Extended Bose–Hubbard model on the kagome lattice at filling 1/2

Each site of the infinite kagome lattice (corner-sharing triangles) holds any number of bosons, n = b†b. A site has 4 neighbours.
H = −Σ_⟨ij⟩ K_ij + ½ Σ_⟨ij⟩ n_i n_j + Σ u_i, with K_ij = b_i†b_j + h.c. and u = 2n(n − 1).
Bound e, the lowest energy per site at mean density ⟨n⟩ = 1/2.

Bounds and percentage ranges are rounded outwards (lower ends down, upper ends up). Gaps and other percentages come from the printed numbers.

Anderson's bound writes H as a sum of overlapping cluster Hamiltonians h, each at least its lowest level. A chemical potential handles the density: replacing u by v = u + 1.1n shifts e by 0.55. Each h conserves N = Σ n, so small N can be diagonalized (levels at or near the minimum are rounded down, to certified floors). For the tail of large N, h is bounded by a sum of one-site floors, since ±K_ij ≤ n_i + n_j, and n_i n_j ≥ 0.
A bond has h = −K₁₂ + ½n₁n₂ + ¼(v₁ + v₂). On |1, 1⟩, |2, 0⟩ (symmetrized) it is [1.05, −2; −2, 1.55]. For N = 0…4 the lowest levels are 0, −0.7251, −0.716, 0.034, 1.525. For whole n the floor is 0.5n² − 1.225n ≥ n − 2.45 on each end, so h ≥ N − 4.9, which is at least 0.1 from N = 5 on. So e ≥ −0.55 + 2 × (−0.7251) ≥ −2.001.

For the star of bonds around a site, let h be 0.59u + 0.96n at the centre, plus the mean of 0.41u + 0.93n − 2K + n n_centre over its 4 neighbours. For N = 0…5 the lowest levels are 0, −0.468, −0.6446, −0.6441, −0.501, −0.227, and none is below 0.173 from there to N = 10. For whole n the floor is 1.18n² − 2.22n ≥ 0.6n − 1.64 on the centre and 0.205n² − 0.4725n ≥ 0.6n − 1.3725 on each of 4 tips, so h ≥ 0.6N − 7.13, which is at least −0.53 from N = 11 on. The stars add up to H with u replaced by u + 1.89n, so e ≥ −0.945 − 0.6446 ≥ −1.590.

Trial states bound e from above. The best Gutzwiller product of one-site states that was found has probabilities P(0), P(1), … ≈ 0.561, 0.381, 0.055, 0.003, <0.001, … with |⟨b⟩| = 0.69. From its unrounded amplitudes, on-site energy 0.255, neighbours' interaction 0.25 and hopping −1.902 give e ≤ −1.397. Products of clusters of 2 sites, holding 1/4 of the bonds, give −1.409. Those of 3 sites, holding 1/2 of the bonds, give −1.428.

In the table, a cluster's bonds first have equal weights within a class, each with its share of its ends. Then each u, n, K_ij and n_i n_j gets its own weight. The chemical potential is optimized for every entry. Sectors up to the listed N are certified one by one, on symmetric states, which hold the lowest level by Perron–Frobenius. A double star is a bond and every bond that touches it. A star's rim is the bonds among its tips. 'With all neighbours' adds every adjacent site, and all bonds among them. An asterisk means that the tail's floor is reached, so a higher N could do better. Gaps from the reweighted bounds to −1.428 are relative to T = 1.89, the size of the hopping energy in the cluster product.
clusters | sites | N ≤ | states in the largest sector | e ≥ (equal) | e ≥ (reweighted) | gap | seconds
bonds | 2 | 24 | 13 | −2.001 | −2.001 | 30% | 0.07
triangles | 3 | 8 | 10 | −1.693 | −1.693 | 14% | 0.03
stars | 5 | 13 | 194 | −1.593 | −1.590 | 8.6% | 0.2
stars with their rims | 5 | 13 | 386 | −1.607 | −1.589 | 8.5% | 0.5
double stars | 7 | 17 | 16597 | −1.561 | −1.550* | 6.5% | 3
bonds with all neighbours | 7 | 17 | 16597 | −1.579 | −1.550* | 6.5% | 3

For the double stars, leaving the weights of n, of u or of the bonds unoptimized gives −1.553, −1.555 or −1.559. With all weights free, also making equivalent sites agree on every P(n) up to n = 4 adds nothing visible. Thus −1.550 ≤ e ≤ −1.428, and the Gutzwiller bound is too high by 1.6% to 8.1% of T.

With the hopping scaled by s, using reweighted stars with their rims:
s | e ≥ | Gutzwiller e ≤ | its largest |⟨b⟩|
1/4 | −0.188 | −0.064 | 0.61
1/2 | −0.633 | −0.474 | 0.66
3/4 | −1.106 | −0.927 | 0.68
5/4 | −2.078 | −1.876 | 0.69
3/2 | −2.570 | −2.360 | 0.70
2 | −3.559 | −3.339 | 0.70
As e is concave in s, the true hopping energy at s = 1 is at least (−3.559 + 1.428)/1 = −2.131 and at most (−1.428 + 0.188)/0.75 < −1.653.